Bounds from concavity in the t–J model on a chain with four-rings, pentagons and four sites per cell at n = 7/8

Spin-½ electrons move on an infinite one-dimensional lattice with sites A, B, C and D in each cell, and the operators c are projected so that no site is doubly occupied. Each cell's bonds, with the far end's cell offset in brackets, are of four types:
  α: A–D
  β: B–C
  γ: B–D, A–B(1)
  δ: B–C(1), C–B(1)
Coordination numbers are 2 for A and D, 5 for B, and 3 for C.

  H = Σ_bonds [−t T_ij + J(S_i·S_j − (1/4) n_i n_j)],

with T_ij = Σ_σ (c†_iσ c_jσ + h.c.), n_i = n_i↑ + n_i↓ and S_i the spin at i. Here t = −1 and J = 1. There are n = 7/8 electrons per site, or 7/2 per cell, and e is the ground-state energy per site. What do energy bounds at other values of J prove about w = ⟨∂H/∂J⟩ per site, in any ground state at J = 1?

Bounds on e and w are rounded outwards (lower ones down, upper ones up). Gaps come from the printed numbers.

Here w = 0.25⟨S_i·S_j on α bonds⟩ − 0.0625⟨n_i n_j on α bonds⟩ + 0.25⟨S_i·S_j on β bonds⟩ − 0.0625⟨n_i n_j on β bonds⟩ + 0.5⟨S_i·S_j on γ bonds⟩ − 0.125⟨n_i n_j on γ bonds⟩ + 0.5⟨S_i·S_j on δ bonds⟩ − 0.125⟨n_i n_j on δ bonds⟩, averaged over equivalent terms. The ground state at J = 1 is a trial state at any other J, so e(J) ≤ e(1) + (J − 1)w. A lower bound at a larger J therefore limits w from below, and one at a smaller J from above.

Lower bounds come from Anderson's argument. In a symmetry-averaged state equivalent terms have equal means, so one cell of H − μ Σ n_i has the same mean as any cluster operator h with the same total coefficient for each type of term. That mean is at least the lowest level of h over all particle numbers. The equivalent sites are A ~ D. The coefficients are optimized on the sites A0 B0 C0 D0 B1, and then on A0 B0 C0 D0 A1 B1 C1 D1 B2 C2, there with T_ij and S_i·S_j allowed on further pairs, in 5 s a point. Sites are named by position, so B1 is site B of cell 1. Upper bounds are from matrix-product states of bond dimension up to 56. The gap between the two is given relative to the energy that the upper bound gains over uncorrelated sites, filled at random.

At J = 1, with sites numbered from 1 as listed, the coefficients on five sites, at μ = 1.53, round to
  h = T_14 + T_23 + 1.66 T_15 + 0.34 T_24 + 2 T_35 + S_1·S_4 + S_2·S_3 + 1.37 S_1·S_5 + 0.63 S_2·S_4 + 2 S_3·S_5 − 0.25 n_1 n_4 − 0.25 n_2 n_3 − 0.63 n_1 n_5 + 0.13 n_2 n_4 − 0.5 n_3 n_5 − 2 n_1 − 1.06 n_4 − 0.86 n_2 − 0.67 n_5 − 1.53 n_3.
With 0, 1, 2, … electrons the lowest levels are about 0.00, −4.04, −7.08, −8.79, −10.122, −10.121. The proved minimum gives e ≥ [−10.1224 + 1.53 × 3.5]/4 ≥ −1.192.

At J = 2, the coefficients on five sites, at μ = −0.03, round to
  h = T_14 + T_23 + 2.08 T_15 − 0.08 T_24 + 2 T_35 + 2 S_1·S_4 + 2 S_2·S_3 + 2.75 S_1·S_5 + 1.25 S_2·S_4 + 4 S_3·S_5 − 0.5 n_1 n_4 − 0.5 n_2 n_3 − 0.88 n_1 n_5 − 0.12 n_2 n_4 − n_3 n_5 − 0.26 n_1 + 0.32 n_4 + 0.11 n_2 − 0.08 n_5 + 0.03 n_3.
The levels are about 0.00, −3.15, −5.79, −6.68, −7.882, −7.883. The proved minimum gives e ≥ [−7.8835 − 0.03 × 3.5]/4 ≥ −1.998. A separate certificate, not shown, has less rounded coefficients, and its own minimum over all particle numbers gives −1.997.

The table's other lower bounds, including all those on 10 sites, come from separate certificates that are not shown. Unless stated otherwise, what follows uses the better lower bound in each row.
J | lower bound, 5 sites | lower bound, 10 sites | upper bound | uncorrelated sites | gap
0 | −0.430 | −0.388 | – | – | –
0.25 | −0.617 | −0.516 | – | – | –
0.5 | −0.807 | −0.668 | −0.635 | −0.144 | 6.7%
0.75 | −0.998 | −0.826 | – | – | –
1 | −1.192 | −0.989 | −0.954 | −0.287 | 5.2%
1.5 | −1.589 | −1.331 | – | – | –
2 | −1.997 | −1.689 | −1.645 | −0.574 | 4.1%
3 | −2.847 | −2.427 | – | – | –
4 | −3.720 | −3.201 | – | – | –

The chords from J = 1 are:
  to 0: w ≤ (−0.954 + 0.388) ≤ −0.566
  to 0.25: w ≤ (−0.954 + 0.516)/0.75 ≤ −0.584
  to 0.5: w ≤ (−0.954 + 0.668)/0.5 ≤ −0.572
  to 0.75: w ≤ (−0.954 + 0.826)/0.25 ≤ −0.512
  to 1.5: w ≥ (−1.331 + 0.954)/0.5 ≥ −0.754
  to 2: w ≥ (−1.689 + 0.954) ≥ −0.735
  to 3: w ≥ (−2.427 + 0.954)/2 ≥ −0.737
  to 4: w ≥ (−3.201 + 0.954)/3 ≥ −0.749
So −0.735 ≤ w ≤ −0.584, from J = 2 and 0.25. The trial state has −0.661 (uncertified). With five sites the range is −0.922 to −0.524. The short chord to 1.5 is not the best, and over so small a step the gap 0.035 amounts to 0.070 in w.

At J = 0.5 the best chords go to 1.5 and 0: w ≥ (−1.331 + 0.635) ≥ −0.696 and w ≤ (−0.635 + 0.388)/0.5 ≤ −0.494, against −0.615 in the trial state.
At J = 2 the best chords go to 4 and 1: w ≥ (−3.201 + 1.645)/2 ≥ −0.778 and w ≤ (−1.645 + 0.989) ≤ −0.656, against −0.711 in the trial state.
These two ranges overlap, so they do not prove that w changes at all. Concavity also fills in the table: e(1.25) is at least the average of −0.989 and −1.331, so at least −1.160, and at most −0.954 + 0.25 × (−0.584) ≤ −1.100.